Low levels of a sum of two powers, bounded by tangent power laws

In the continuum in three dimensions, H = −∇² + V(r) (ħ = 1, mass ½), with V(r) = r⁴ + 4√r. A level (n,ℓ) has n radial nodes and angular momentum ℓ. Bound (0,0), (0,1), (1,0), (0,2), (1,1), (0,3), (1,2), (1,3) and (3,0), with errors relative to each level's kinetic energy.

Bounds are rounded outwards (lower ones down, upper ones up). Errors and gaps come from the printed numbers.

Here V′ = 2/√r + 4r³ is positive, and V″ = 12r² − 1/r^(3/2). If V is a convex function of h(r), each tangent c + a h lies below V and bounds every level from below, by min–max. Concavity gives upper bounds. Any contact radius t is valid. The tables round the best t, and give the tangent's a and c, the level in the potential a h, and the bound that results. Errors are measured from the middle of the node count's intervals, in the last table.

For h = −1/r, rV″ + 2V′ = 3/√r + 20r³ is positive, so V is convex in h. Then a = 2t^(3/2) + 4t⁵ and c = 6√t + 5t⁴. The Coulomb levels give E ≥ c − 0.25a²/N², with N = n + ℓ + 1. This is best where t³V′ = 2t^(5/2) + 4t⁶ equals 2N².
level | N | t | a | c | level of a h | lower | error
(0,0) | 1 | 0.78 | 2.533 | 7.150 | −1.604 | 5.54 | 65%
(0,1) | 2 | 1.06 | 7.536 | 12.490 | −3.549 | 8.94 | 45%
(1,0) | 2 | 1.06 | 7.536 | 12.490 | −3.549 | 8.94 | 83%
(0,2) | 3 | 1.24 | 14.488 | 18.502 | −5.831 | 12.67 | 34%
(1,1) | 3 | 1.24 | 14.49 | 18.50 | −5.83 | 12.6 | 70%
(0,3) | 4 | 1.38 | 23.26 | 25.18 | −8.45 | 16.7 | 28%
(1,2) | 4 | 1.38 | 23.26 | 25.18 | −8.45 | 16.7 | 60%
(1,3) | 5 | 1.49 | 33.01 | 31.97 | −10.90 | 21.0 | 53%
(3,0) | 4 | 1.38 | 23.26 | 25.18 | −8.45 | 16.7 | 92%

For h = √r, rV″ + V′/2 = 14r³ is positive, so V is convex in h. Then a = 4 + 8t^(7/2) and c = −7t⁴. By scaling, E ≥ c + ε a^(4/5), where ε is a node-count bound for −∇² + √r.
level | ε | t | a | c | level of a h | lower | error
(0,0) | 1.8333 | 0.88 | 9.1142 | −4.198 | 10.740 | 6.54 | 30%
(0,1) | 2.3004 | 1.12 | 15.8947 | −11.015 | 21.028 | 10.01 | 24%
(1,0) | 2.5506 | 1.24 | 20.985013 | −16.5495 | 29.1186 | 12.56 | 39%
(0,2) | 2.6575 | 1.28 | 22.9813 | −18.790 | 32.627 | 13.83 | 19%
(1,1) | 2.8543 | 1.37 | 28.078 | −24.66 | 41.13 | 16.4 | 36%
(0,3) | 2.9544 | 1.42 | 31.30 | −28.46 | 46.44 | 17.9 | 16%
(1,2) | 3.1203 | 1.49 | 36.303 | −34.50 | 55.23 | 20.7 | 32%
(1,3) | 3.3575 | 1.59 | 44.55 | −44.74 | 70.00 | 25.2 | 29%
(3,0) | 3.4521 | 1.62 | 47.29 | −48.21 | 75.49 | 27.2 | 43%

For h = r⁴, rV″ − 3V′ = −7/√r is negative, so V is concave in h. Then a = 0.5/t^(7/2) + 1 and c = 3.5√t. By scaling, E ≤ c + ε a^(1/3), where ε is a node-count bound for −∇² + r⁴.
level | ε | t | a | c | level of a h | upper | error
(0,0) | 3.7997 | 0.99 | 1.518 | 3.482 | 4.367 | 7.85 | 15%
(0,1) | 7.1085 | 1.19 | 1.271992 | 3.81805 | 7.70205 | 11.53 | 6.1%
(1,0) | 11.645 | 1.37 | 1.1661 | 4.097 | 12.257 | 16.36 | 8.3%
(0,2) | 10.843 | 1.34 | 1.1795 | 4.052 | 11.456 | 15.51 | 3.1%
(1,1) | 16.033 | 1.49 | 1.1238 | 4.272 | 16.669 | 20.95 | 5.1%
(0,3) | 14.924 | 1.46 | 1.1330 | 4.229 | 15.558 | 19.79 | 1.8%
(1,2) | 20.644 | 1.59 | 1.09865 | 4.413 | 21.302 | 25.72 | 3.4%
(1,3) | 25.472 | 1.69 | 1.0797 | 4.550 | 26.131 | 30.69 | 2.5%
(3,0) | 32.099 | 1.79 | 1.0652 | 4.683 | 32.782 | 37.47 | 3.7%

A validated node count gives the true levels. They are shown with the gap between the best bounds above, the uncertified kinetic energy and mean radius, and the local power 1 + rV″/V′ there:
level | E between | envelope gap | ⟨T⟩ | ⟨r⟩ | power
(0,0) | 7.407 and 7.408 | 46% | 2.87 | 0.820 | 2.25
(0,1) | 11.219 and 11.220 | 30% | 5.11 | 1.06 | 2.99
(1,0) | 15.689 and 15.690 | 47% | 8.11 | 1.10 | 3.08
(0,2) | 15.277 and 15.278 | 22% | 7.62 | 1.23 | 3.32
(1,1) | 20.381 and 20.382 | 41% | 11.1 | 1.24 | 3.33
(0,3) | 19.598 and 19.599 | 18% | 10.4 | 1.37 | 3.50
(1,2) | 25.233 and 25.234 | 35% | 14.2 | 1.36 | 3.49
(1,3) | 30.260 and 30.261 | 32% | 17.4 | 1.47 | 3.60
(3,0) | 36.655 and 36.656 | 47% | 21.8 | 1.42 | 3.55

Of the eight steps between these levels in order of energy, the envelopes prove (0,0) < (0,1), (0,1) < (0,2) and (1,0) < (0,3). Convexity in −1/r itself (Baumgartner–Grosse–Martin) puts (1,0) above (0,1), (1,1) above (0,2) and (1,2) above (0,3), in fact by 4.5, 5.1 and 5.6.